Six quantum particles joined as a network of 6 bonds: bounds from springs

Six distinguishable particles of mass 1, except that number 1 has mass 10, move in the two-dimensional continuum at zero total momentum. They are bonded along 12, 13, 14, 45, 46, 56, and H = Σpᵢ²/2mᵢ + Σ_bonds v(r), with ħ = 1. Bound the ground-state energy E for v = −1/r and v = r.

Bounds are rounded outwards (lower ones down, upper ones up), and the constants in their formulas in the safe direction. Percentages come from the printed numbers.

If the kinetic energy is at least Σap², with each p conjugate to its bond, then E is at least the sum of the lowest levels e(a) of ap² + v. The naive split divides each particle's 1/2m equally among its bonds. Any springs kr²/2 on the bonds give a split that wastes nothing: if their ground state has ⟨r²⟩ = D on a bond, then a = kD²/2 and p = Σₗ⟨rₗ·r⟩pₗ/⟨r²⟩ (optimized Hall–Post). In the tables D, a and e are rounded down in turn, and sums count each bond of a row. For k = 1 the normal modes' z = ω² solve (z − 1)(z − 3)(10z³ − 53z² + 62z − 15) = 0, and are 0.328, 1, 1.22, 3, 3.76, so Σω = ΣD ≈ 6.35.
bonds | naive a | D | a
12, 13 | 1/60 + 1/2 = 31/60 | 1.046345 | 0.547418
14 | 1/60 + 1/6 = 11/60 | 0.882620 | 0.389509
45, 46 | 1/6 + 1/4 = 5/12 | 1.107905 | 0.613726
56 | 1/4 + 1/4 = 1/2 | 1.154700 | 0.666666

For v = −1/r, scaling gives e(a) = −1/a. The best springs obey k ∝ 1/D^(3/2), solved by iteration (0.05 s) and rounded.
bond | naive e | e at k = 1 | tuned k | D | a | e
12 (×2) | −1.9355 | −1.8268 | 0.52 | 1.4502 | 0.5468 | −1.8289
14 | −5.4546 | −2.5674 | 1 | 0.9371 | 0.4390 | −2.2780
45 (×2) | −2.4000 | −1.6294 | 0.41 | 1.7057 | 0.5964 | −1.6768
56 | −2.0000 | −1.5001 | 0.34 | 1.9156 | 0.6238 | −1.6031
Summing over bonds gives E ≥ −16.1256 (naive), −10.9799 (k = 1) and −10.8925 (tuned k). Parabolas α + 1.47 kr²/2 that touch v lie above it, so envelope theory gives Σα + Σω ≤ −8.1730 + 4.4956 × √1.47, and E ≤ −2.7223. A Gaussian with variances sD has ⟨H⟩ ≤ 1.1239/s − 6.2008/√s, so E ≤ −8.5527 at s = 0.131. Write it as exp(−ρ²/4s). Any function of this hyperradius ρ sees at most −0.44956∇² − 18.093/ρ in 10 dimensions, the operator that reproduces those terms, so E ≤ −8.9897. A sum of 50 Gaussians reaches −10.3430 (9.7 s).
Thus −10.8925 ≤ E ≤ −10.3430. Relative to the best upper bound, the three splits fall short by 56%, 6.2% and 5.3%, and the envelope misses by 74%. Tuning the springs closes 14% of the gap left at k = 1.

For v = r, scaling gives e(a) ≥ 1.73721 a^(1/3). The best springs obey k ∝ 1/√D, solved by iteration (0.04 s) and rounded.
bond | naive e | e at k = 1 | tuned k | D | a | e
12 (×2) | 1.3939 | 1.421102 | 0.9 | 1.102859 | 0.547334 | 1.421029
14 | 0.9868 | 1.268697 | 1 | 0.891473 | 0.397362 | 1.277167
45 (×2) | 1.2975 | 1.476308 | 0.87 | 1.186592 | 0.612480 | 1.475308
56 | 1.3788 | 1.517592 | 0.84 | 1.252448 | 0.658822 | 1.511616
Summing over bonds gives E ≥ 7.7484 (naive), 8.581109 (k = 1) and 8.581457 (tuned k). Parabolas α + 1.08 kr²/2 that touch v lie above it, so envelope theory gives Σα + Σω ≤ 3.1072 + 5.9934 × √1.08, and E ≤ 9.3358. A Gaussian with variances sD has ⟨H⟩ ≤ 1.4984/s + 7.9489 √s, so E ≤ 8.6136 at s = 0.522. Functions of its hyperradius see at most −0.59936∇² + 2.5772 ρ in 10 dimensions, so E ≤ 8.6044. A sum of 50 Gaussians reaches 8.5879 (2.9 s).
Thus 8.581457 ≤ E ≤ 8.5879. Relative to the best upper bound, the three splits fall short by 9.8%, 0.079% and 0.075%, and the envelope misses by 8.7%. Tuning the springs closes 5% of the gap left at k = 1.